Raising a lower bound with cutting planes, one fixed square at a time: two Si–N π bonds of SiN⁻ at 2.20 Å

SiN⁻, with its nuclei 2.20 Å apart along z. We keep 4 electrons in 4 localized RHF/cc-pVDZ orbitals, and freeze the other 18. Filled in the mean field: 1 = πx(Si–N), 2 = πy(Si–N). Empty: 3 = πx*(Si–N), 4 = πy*(Si–N).

Let a_p and b_p remove an up and a down electron from orbital p, and E_pq = a_p†a_q + b_p†b_q. Then H = Σ h_pq E_pq + ½ Σ (pq|rs) (E_pq E_rs − δ_qr E_ps) is defined by these rounded integrals, with h_pq = h_qp and (pq|rs) = (qp|rs) = (rs|pq). Any others are set to zero. That can drop small repulsion integrals, apart from their mean field, which we add to h. With that and the rounding, this H is only a model of the active space. Energies are in millihartree.
h11 = −1095, h22 = −1095, h33 = −950, h44 = −950, h13 = 263, h24 = 263
(11|11) = 374, (11|22) = 345, (11|33) = 359, (11|44) = 333, (22|22) = 374, (22|33) = 333, (22|44) = 359, (33|33) = 370, (33|44) = 339, (44|44) = 370
(12|12) = 15, (13|13) = 140, (14|14) = 12, (23|23) = 12, (24|24) = 140, (34|34) = 15
(11|13) = −96, (11|24) = −86, (22|13) = −86, (22|24) = −96, (33|13) = −60, (33|24) = −56, (44|13) = −56, (44|24) = −60
(12|14) = −5, (12|23) = −5, (12|34) = 13, (13|24) = 116, (14|23) = 12, (14|34) = −2, (23|34) = −2

E₀ is the lowest energy of this finite-basis H for 4 electrons with total spin 0. ⟨H⟩ is linear in the moments γ_pq = ⟨E_pq⟩ and Γ(pq|rs) = ⟨E_pq E_rs⟩ − δ_qr γ_ps, the spin-free one- and two-electron reduced density matrices (RDMs). As H is real, we can take the state to be real, with γ_pq = γ_qp and Γ(pq|rs) = Γ(rs|pq) = Γ(qp|sr). Minimizing ⟨H⟩ over all values of the moments that meet a chosen set of necessary conditions is a semidefinite program, and gives a lower bound (the variational 2-RDM method, or bootstrap).

Our operators are the excitations E_pq, the triplet excitations M_pq = √6 b_p†a_q, the singlet pairs S_pq = b_q a_p + b_p a_q, the triplet pairs T_pq = √6 a_q a_p, the hole pairs S† and T†, and c_p = √2 a_p and c†. The square roots only clear fractions. Averaging a state over all directions of its spin leaves γ and Γ unchanged, so we always do so, for trial states too. Then γ and Γ determine the averages of our operators' products. Normal ordering gives
⟨S_pq†S_rs⟩ = Γ(pr|qs) + Γ(ps|qr)
⟨T_pq†T_rs⟩ = Γ(pr|qs) − Γ(ps|qr)
For holes, add 2δ_pq w_rs + 2δ_rs w_pq − δ_ps w_rq − δ_rq w_ps to each Γ(pq|rs), where w = δ − γ.

The N-representability conditions that we impose are:
- Sum rules, two for the number of electrons and one for the total spin: Σ γ_pp = 4, Σ_r Γ(pq|rr) = 3γ_pq and Σ_r Γ(pr|rq) = 0.
- Box bounds: 0 ≤ γ_pp ≤ 2, 0 ≤ Γ(pp|qq) ≤ 4, and any other γ is within ±1 and Γ within ±2.
- ⟨A†A⟩ ≥ 0 for each single operator A above.
- The square O†O has ⟨O†O⟩ ≥ 0 for every real combination O of the operators in a chosen basis, so that their moment matrix ⟨A†B⟩ is positive semidefinite. It has a block for each type of operator, and the constant 1 counts as type E. Complete blocks give the P (S, T), Q (S†, T†) and G (E, M) conditions.

This H is small enough to diagonalize, so we do that first. To make a trial state, we take the main kets of the exact lowest state, and optimize and round their amplitudes. This trial state, which we don't normalize, gives an upper bound. In its kets, pq creates the singlet pair a_p†b_q† + a_q†b_p†, and pp creates a_p†b_p†.
ψ = 50|11 22⟩ − 18|11 44⟩ − 18|22 33⟩ + 10|33 44⟩ + 8|12 34⟩ + 2|11 24⟩ + 2|13 22⟩
Its energy is U ≈ −2425.677, and its correlation energy, counted from its first ket, is 144. The orbitals hold 1.68, 1.68, 0.32 and 0.32 electrons. By the gap we mean U minus the lower bound, and by a gain or loss a rise or fall of the lower bound. We also solve with complete blocks beforehand, and use that bound and E₀ to judge our progress and decide when to stop.

We start with these operators in the basis:
Complete blocks: E, M
The bound is then −2438.39.

Instead of enlarging the basis, we now add cutting planes: single conditions ⟨O†O⟩ ≥ 0, in which O has up to 4 terms with fixed coefficients. The most violated cut on a few operators is the lowest eigenvector of their moment matrix at the minimizer. We also try 1 − θ times that matrix plus θ times the trial state's, which favours an O that nearly annihilates ψ. The eigenvectors are scaled and rounded to integers.

If the square averages to −v at the minimizer and to s in ψ, then moving the minimizer a fraction v/(v + s) of the way to ψ satisfies the cut. So its gain has the ceiling gap × v/(v + s). At each step we search all the operators, in the basis or not, for small sets that give a violated cut, and shortlist up to ten by cheap estimates that use ψ. We make their cuts for θ = 0, 0.5, 0.8 and 0.95, and discard any that the minimizer satisfies. We try the rest by solving again, and keep the best. Those that we show or work through are picked afterwards: the winner, and a random sample that favours cuts from the same set. Choices are made before rounding, and ties or very near ties are broken arbitrarily. Gains, losses and computed bounds follow from the rounded gaps, so a very small gain or loss shows as zero. Moments, matrix entries, weights and other diagnostics are each rounded from unrounded values, so they can disagree in the last digits, or show as zero when small. Numbers are computed in floating point unless they are called proved. Proved bounds are rounded outwards, and the windows between them come from the printed numbers, as do percentages. By the minimizer we mean the optimal moments, taken near their analytic centre if they aren't unique.

The dual solution is a certificate: it writes ⟨H⟩ as the bound plus nonnegative terms, such as weighted squares. A term's slack is its value in ψ, so the slacks add up to the gap and show where the bound, or ψ, falls short. In a tight certificate, an operator's square can therefore have a large weight only if the operator nearly annihilates ψ. A certificate's split into squares isn't unique, so squares that we quote in different places can come from different splits.

Step 1. The gap is 12.71. We try 8 cuts, and show 3.
Slack in each block or other part of the certificate, leaving out any that rounds to zero: E 8.1, M 4.6.
The minimizer has Γ(12|34) = −0.15 (0.00 in ψ; coefficient 26 in ⟨H⟩, counting every term with this moment). For A = S13 and B = S24,
⟨A†A⟩ = Γ(11|33) + Γ(13|31) = 0.054
⟨A†B⟩ = Γ(12|34) + Γ(14|32) = −0.19, ⟨B†B⟩ = Γ(22|44) + Γ(24|42) = 0.054
In ψ, these entries are 0.041; 0, 0.041.
θ | O | ⟨O†O⟩ | in ψ | ceiling | gain
0 | A + B | −0.27 | 0.082 | 9.7 | 1.41
0.8 | 5 S11† + 5 S22† + 2 S33† + 2 S44† | −7.1 | 0.75 | 11.5 | 0.36
0.5 | T13 + T24 | −0.20 | 0.22 | 6.1 | 0.30
We keep the square of S13 + S24.

Step 2. The gap is 11.30. We try 17 cuts, and show 7.
The minimizer has Γ(14|34) = −0.030 (0.000 in ψ; coefficient −4 in ⟨H⟩) and Γ(12|34) = −0.07 (0.00 in ψ; coefficient 26 in ⟨H⟩). For A = S44, B = S13, C = S24 and D = S22,
⟨A†A⟩ = 2Γ(44|44) = 0.498
⟨A†B⟩ = 2Γ(14|34) = −0.061, ⟨B†B⟩ = Γ(11|33) + Γ(13|31) = 0.08
⟨A†C⟩ = 2Γ(24|44) = −0.042, ⟨B†C⟩ = Γ(12|34) + Γ(14|32) = −0.080, ⟨C†C⟩ = Γ(22|44) + Γ(24|42) = 0.08
⟨A†D⟩ = 2Γ(24|24) = −1.287, ⟨B†D⟩ = 2Γ(12|32) = 0.06, ⟨C†D⟩ = 2Γ(22|24) = 0.05, ⟨D†D⟩ = 2Γ(22|22) = 3.22
In ψ, these entries are 0.4818; 0, 0.041; −0.0409, 0, 0.041; −1.2273, 0, 0.0955, 3.218.
θ | O | ⟨O†O⟩ | in ψ | ceiling | gain
0 | 3A + 2B + 2C + D | −0.82 | 0.41 | 7.5 | 0.11
0.5 | 8A + 4B + 4C + 3D | −4.9 | 1.9 | 8.1 | 0.12
0.8 | 8A + 3D + 2B + 2C | −2.9 | 1.1 | 8.2 | 0.09
0.95 | 8A + 3D + B + C | −1.9 | 0.89 | 7.7 | 0.05
0 | 5 S33 + 2 S11 + 2 S24 | −0.82 | 0.54 | 6.8 | 0.04
0.8 | 5 S44 + 2 S22 + S13 | −0.70 | 0.41 | 7.1 | 0.04
0.5 | 5 S11† + 2 S33† − S24† | −0.50 | 0.41 | 6.2 | 0.02
We keep the square of 8 S44 + 4 S13 + 4 S24 + 3 S22. To see why S44 and S22 go together, note that S44|11 44⟩ = S22|11 22⟩. These kets have amplitudes −18 and 50 in ψ, so they cancel in S44 + 0.36 S22. Its square averages to 0.015 in ψ, against 0.48 for S44 alone.

Step 3. The gap is 11.18. We try 15 cuts, and show 6.
Terms with most slack, taking at most one from each block: the square of E24 + E13 + 0.56 E42 + 0.56 E31 + … with weight 96 has 4.7; the square of M23 + 0.82 M14 − 0.29 M41 − 0.25 M32 + … with weight 7.0 has 2.2.
The minimizer has Γ(24|24) = −0.648 (−0.614 in ψ; coefficient 140 in ⟨H⟩) and Γ(12|32) = 0.024 (0.000 in ψ; coefficient −10 in ⟨H⟩). For A = S22†, B = S13† and C = S44†,
⟨A†A⟩ = 4 − 4γ22 + 2Γ(22|22) = 0.488
⟨A†B⟩ = 2Γ(12|32) = 0.048, ⟨B†B⟩ = 2 − γ11 − γ33 + Γ(11|33) + Γ(13|31) = 0.08
⟨A†C⟩ = 2Γ(24|24) = −1.297, ⟨B†C⟩ = 2Γ(14|34) = −0.01, ⟨C†C⟩ = 4 − 4γ44 + 2Γ(44|44) = 3.26
In ψ, these entries are 0.4818; 0, 0.041; −1.2273, 0, 3.218.
θ | O | ⟨O†O⟩ | in ψ | ceiling | gain
0 | 5A − 2B + 2C | −1.3 | 0.54 | 7.9 | 0.10
0.8 | 5A + 2C − B | −1.1 | 0.41 | 8.1 | 0.10
0.95 | 8A + 3C − B | −2.3 | 0.93 | 8.0 | 0.08
0.8 | 8 S33 + 3 S11 + 3 S24 + 2 S13 | −1.6 | 1.3 | 6.2 | 0.02
0.95 | 8 S11† + 3 S33† | −1.8 | 0.89 | 7.5 | 0.04
0.8 | 5 S22† + 2 S44† | −0.70 | 0.37 | 7.3 | 0.04
We keep the square of 5 S22† − 2 S13† + 2 S44†. Note that S22†|11 44⟩ = S44†|11 22⟩. These kets have amplitudes −18 and 50 in ψ, so they cancel in S22† + 0.36 S44†. Its square averages to 0.015 in ψ, against 0.48 for S22† alone.

Step 4. The gap is 11.08. We try 8 cuts, and show 3.
The minimizer has Γ(12|34) = −0.08 (0.00 in ψ; coefficient 26 in ⟨H⟩) and Γ(24|42) = 0.02 (−0.03 in ψ; coefficient 140 in ⟨H⟩). For A = T13 and B = T24,
⟨A†A⟩ = Γ(11|33) − Γ(13|31) = 0.03
⟨A†B⟩ = Γ(12|34) − Γ(14|32) = −0.078, ⟨B†B⟩ = Γ(22|44) − Γ(24|42) = 0.03
In ψ, these entries are 0.11; 0, 0.11.
θ | O | ⟨O†O⟩ | in ψ | ceiling | gain
0 | A + B | −0.10 | 0.22 | 3.5 | 0.16
0 | 5 S33 + 4 S13 + 4 S24 + 2 S11 | −1.0 | 1.6 | 4.3 | 0.02
0.95 | 3 S34 + S12 | −0.17 | 0.12 | 6.5 | 0.02
We keep the square of T13 + T24.

Step 5. The gap is 10.92. We try 13 cuts, and show 6.
The minimizer has Γ(13|13) = −0.67 (−0.61 in ψ; coefficient 140 in ⟨H⟩) and Γ(14|14) = −0.14 (0.00 in ψ; coefficient 12 in ⟨H⟩). For A = S11†, B = S33† and C = S44†,
⟨A†A⟩ = 4 − 4γ11 + 2Γ(11|11) = 0.54304
⟨A†B⟩ = 2Γ(13|13) = −1.33645, ⟨B†B⟩ = 4 − 4γ33 + 2Γ(33|33) = 3.273
⟨A†C⟩ = 2Γ(14|14) = −0.2766, ⟨B†C⟩ = 2Γ(34|34) = 0.121, ⟨C†C⟩ = 4 − 4γ44 + 2Γ(44|44) = 3.27
In ψ, these entries are 0.4818; −1.2273, 3.218; 0, 0, 3.22.
θ | O | ⟨O†O⟩ | in ψ | ceiling | gain
0 | 15A + 6B + C | −4.1 | 6.6 | 4.2 | 0.02
0.5 | 20A + 8B + C | −6.8 | 9.2 | 4.6 | 0.02
0.8 | 13A + 5B | −0.14 | 2.3 | 0.63 | 0.00
0.8 | 5 S33 + 5 S44 + 2 S11 + 2 S22 | −4.7 | 0.75 | 9.4 | 0.03
0 | 12 S44 + 5 S22 + S11 | −2.7 | 5.8 | 3.5 | 0.01
0 | 2 S11† + 2 S22† + S33† + S44† | −1.3 | 0.47 | 8.0 | 0.07
We keep the square of 2 S11† + 2 S22† + S33† + S44†. Note that S11†|22 33⟩ = S33†|11 22⟩. These kets have amplitudes −18 and 50 in ψ, so they cancel in S11† + 0.36 S33†. Its square averages to 0.015 in ψ, against 0.48 for S11† alone.

Step 6. The gap is 10.85. We try 14 cuts, and show 5.
The minimizer has Γ(13|24) = −0.45 (−0.27 in ψ; coefficient 232 in ⟨H⟩) and Γ(11|22) = 2.83 (2.92 in ψ). For A = S12† and B = S34†,
⟨A†A⟩ = 2 − γ11 − γ22 + Γ(11|22) + Γ(12|21) = 0.133
⟨A†B⟩ = Γ(13|24) + Γ(14|23) = −0.499, ⟨B†B⟩ = 2 − γ33 − γ44 + Γ(33|44) + Γ(34|43) = 1.51
In ψ, these entries are 0.202; −0.545, 1.57.
θ | O | ⟨O†O⟩ | in ψ | ceiling | gain
0 | 3A + B | −0.29 | 0.12 | 7.7 | 0.09
0.5 | 28 S33 + 11 S11 + S22 | −16 | 14 | 5.8 | 0.03
0.8 | 13 S33 + 12 S44 + 5 S11 + 5 S22 | −18 | 4.9 | 8.5 | 0.12
0.8 | 5 S33 + 2 S11 + S24 | −0.70 | 0.41 | 6.8 | 0.05
0.5 | 5 S22† − 3 S13† − 3 S24† + 2 S44† | −1.2 | 1.0 | 5.9 | 0.18
We keep the square of 5 S22† − 3 S13† − 3 S24† + 2 S44†.

With 6 cuts, the bound is −2436.35 and the gap is 10.67. We stop here, because the gap meets our target of 10.76. We did try 7 more cuts, which would have gained up to 0.15, but we leave them out. These are the cuts' weights in the final certificate, and what each is now worth:
step | gain when added | weight now | loss if removed now
1 | 1.41 | 2.4 | 0.18
2 | 0.12 | 0.11 | 0.49
3 | 0.10 | 0 | 0.00
4 | 0.16 | 3.1 | 0.27
5 | 0.07 | 0.27 | 0.13
6 | 0.18 | 0.19 | 0.18
Putting the cuts' terms into the basis instead (12 more operators), so that the solver can choose the coefficients, leaves a gap of 10.52.

For comparison, we can always take the most violated cut that we find, with θ = 0. To offset the factors √6, we divide the violations in blocks M, T and T† by 3 before comparing them. That gives these cuts and gaps: 2 S33 + 2 S44 + S11 + S22 → 12.02; 2 S11† + 2 S22† + S33† + S44† → 11.44; 4 S13 + 4 S24 + 3 S33 + S11 → 10.96; 5 S13 + 5 S44 + 4 S24 + 2 S22 → 10.81; 3 S34 + S12 → 10.70; 3 S33 − 3 S44 + S11 − S22 → 10.48. After as many cuts, the search above had 10.67.

Completing every block, which gives all of P, Q and G, would leave a gap of 9.61. Adding the T1 and T2 conditions as well, ⟨O†O + OO†⟩ ≥ 0 for every cubic O, would leave 4.11.

The sum-of-squares certificate for the conditions that we chose, rounded to rational numbers and verified in exact arithmetic, proves E₀ ≥ −2436.35.

With the trial state, we have proved −2436.35 ≤ E₀ ≤ −2425.67, a window of 10.68, or 7.4% of ψ's correlation energy. Our earlier diagonalization gave E₀ ≈ −2426.34, so the lower bound is off by 10.01 and the upper by 0.67.